The ground-state spin of Cr₈ as a triakis tetrahedron

All 8 sites are Cr³⁺ (s = 3/2). H = Σ J Sᵢ·Sⱼ over 18 bonds (model values, cm⁻¹):
J = 8 on the path 1–2–…–8, 1–4, 1–7, 2–4, 2–6, 2–7, 2–8, 3–6, 4–6, 4–7, 5–7, 6–8
Without diagonalizing, which total spin from 0 to 12 has the least energy E(S)? M is the total Sᶻ.

Bounds are rounded outwards (lower ones down, upper ones up). Differences and the percentage come from the printed bounds.

Lieb–Mattis fails on the loop 1–2–4–1, with its 3 antiferromagnetic bonds. A best collinear state turns 2, 4, 6 down and frustrates 1–7, 2–4, 2–6, 4–6, 5–7, 7–8, for an energy −324 + 2×108 = −108 and |M| = 3. Others tie with it at |M| = 0.

S(A) sums the spins on the sites A, and a ⊗ b → c gives the sizes of two spins and of their sum. In a coupled state Sᵢ acts as gᵢS(A) (projection theorem), with g = 1 at first. Joining A to B adds the energy K times the product S(A)·S(B), where K = Σ J gᵢgⱼ over the bonds between them:
  Align S(1,3) to 3: g = 1/2.
  Align S(2,4) to 3: g = 1/2, inner bonds 8×2.25 = 18.
  Align S(5,8) to 3: g = 1/2.
  Align S(6,7) to 3: g = 1/2, inner bonds 8×2.25 = 18.
  S(5,8) with S(6,7), 3 ⊗ 3 → 1: product (2 − 12 − 12)/2 = −11, K = 4×8×(1/2)×(1/2) = 8, energy −88; g scales by 1/2 and 1/2.
  S(1,3) with S(5,6,7,8), 3 ⊗ 1 → 4: product (20 − 12 − 2)/2 = 3, K = 2×8×(1/4)×(1/2) = 2, energy 6; g scales by (12 + 3)/20 = 3/4 and 1/4.
  S(1,3,5,6,7,8) with S(2,4), 4 ⊗ 3 → 1: product (2 − 20 − 12)/2 = −15, K = 4×8×(3/8)×(1/2) + 6×8×(1/16)×(1/2) = 7.5, energy −112.5.
So min E ≤ 2×18 − 88 + 6 − 112.5 = −158.5, with S = 1. A matrix-product state certifies E(1) ≤ −169.13. Any sector with a lower bound above that is out.

Split H − 52.5M into solvable pieces and their symmetry images, whose minima add up to a lower bound. M′ is a piece's own M:
  2 S₂·S(1,3) − 7M′ is least at 3/2 ⊗ 3 → 5/2: 2×(−3.5) − 7×(5/2) = −24.5 [12 images]
  2 S(1,2,4,7)² − 10.5M′ is least at spin 2: 2×6 − 10.5×2 = −9; likewise S(2,3,4,6)², S(2,6,7,8)² and S(4,5,6,7)²
Bonds in several pieces get their full J: 4 + 2×2 = 8 on 1–2; 2×4 = 8 on 2–4 (and bonds equivalent by symmetry). The pieces' fields total 10.5 + 6×7 = 52.5 on 1, 3, 5, 8; 3×10.5 + 3×7 = 52.5 on 2, 4, 6, 7. Subtract the squares' s(s+1) terms, 120. The sum is −12×24.5 − 4×9 − 120 = −450, so at M = S, E(S) ≥ −450 + 52.5S. That reaches −169.13 at S ≈ 5.35, and excludes S ≥ 6.

A moment bound minimizes ⟨H⟩ requiring only ⟨O†O⟩ ≥ 0 for spin polynomials O of a given degree (at degree 3, scalars and vectors on connected sites), and that S² acts as S(S+1) in the moments used. Optimality adds two facts about a sector's lowest state: ⟨[H, Sᵢ·Sⱼ×Sₖ]⟩ = 0, and ⟨[O, [H, O]]⟩ ≥ 0 for O = Σ c Sᵢ·Sⱼ. Certified bounds on E(S) (costs are for S = 1), with a dash where one wasn't run:
S | multiplets | degree 1 (4 moments, <0.1 s) ≥ | degree 2 (36, <0.1 s) ≥ | + optimality (36, <0.1 s) ≥ | + degree 3 (211, 0.4 s) ≥ | trial ≤
0 | 364 | −180.01 | −165.01 | −164.73 | −163.37 | −163.00
1 | 1000 | −205.50 | −173.21 | −172.91 | −170.96 | −169.13
2 | 1400 | −209.98 | −171.82 | −171.44 | −169.35 | −168.04
3 | 1505 | −204.39 | −161.53 | – | – | –
4 | 1351 | −189.52 | −142.25 | – | – | –
5 | 1044 | −165.70 | – | – | – | –
At S = 0 the degree 3 minimization didn't converge, so that bound holds but may be needlessly low.
The spins not listed are already excluded.

Degree 1 removes S = 5; degree 2 removes S = 0, 3 and 4; optimality removes none; degree 3 removes none. E(1) is enclosed to 1.83 cm⁻¹ (1.1% of 169.13). The bounds don't decide between S = 1 and 2. The trial energy for S = 2 is 1.09 cm⁻¹ above that for 1, and E(2) is enclosed to 1.31. The collinear 0 and 3 are ruled out.

Uncertified mean ⟨Sᶻᵢ⟩ at M = S = 1 in the last relaxation (trial state in brackets): 0.77 (0.78) on {1,3,5,8}, −0.52 (−0.53) on {2,4,6,7}.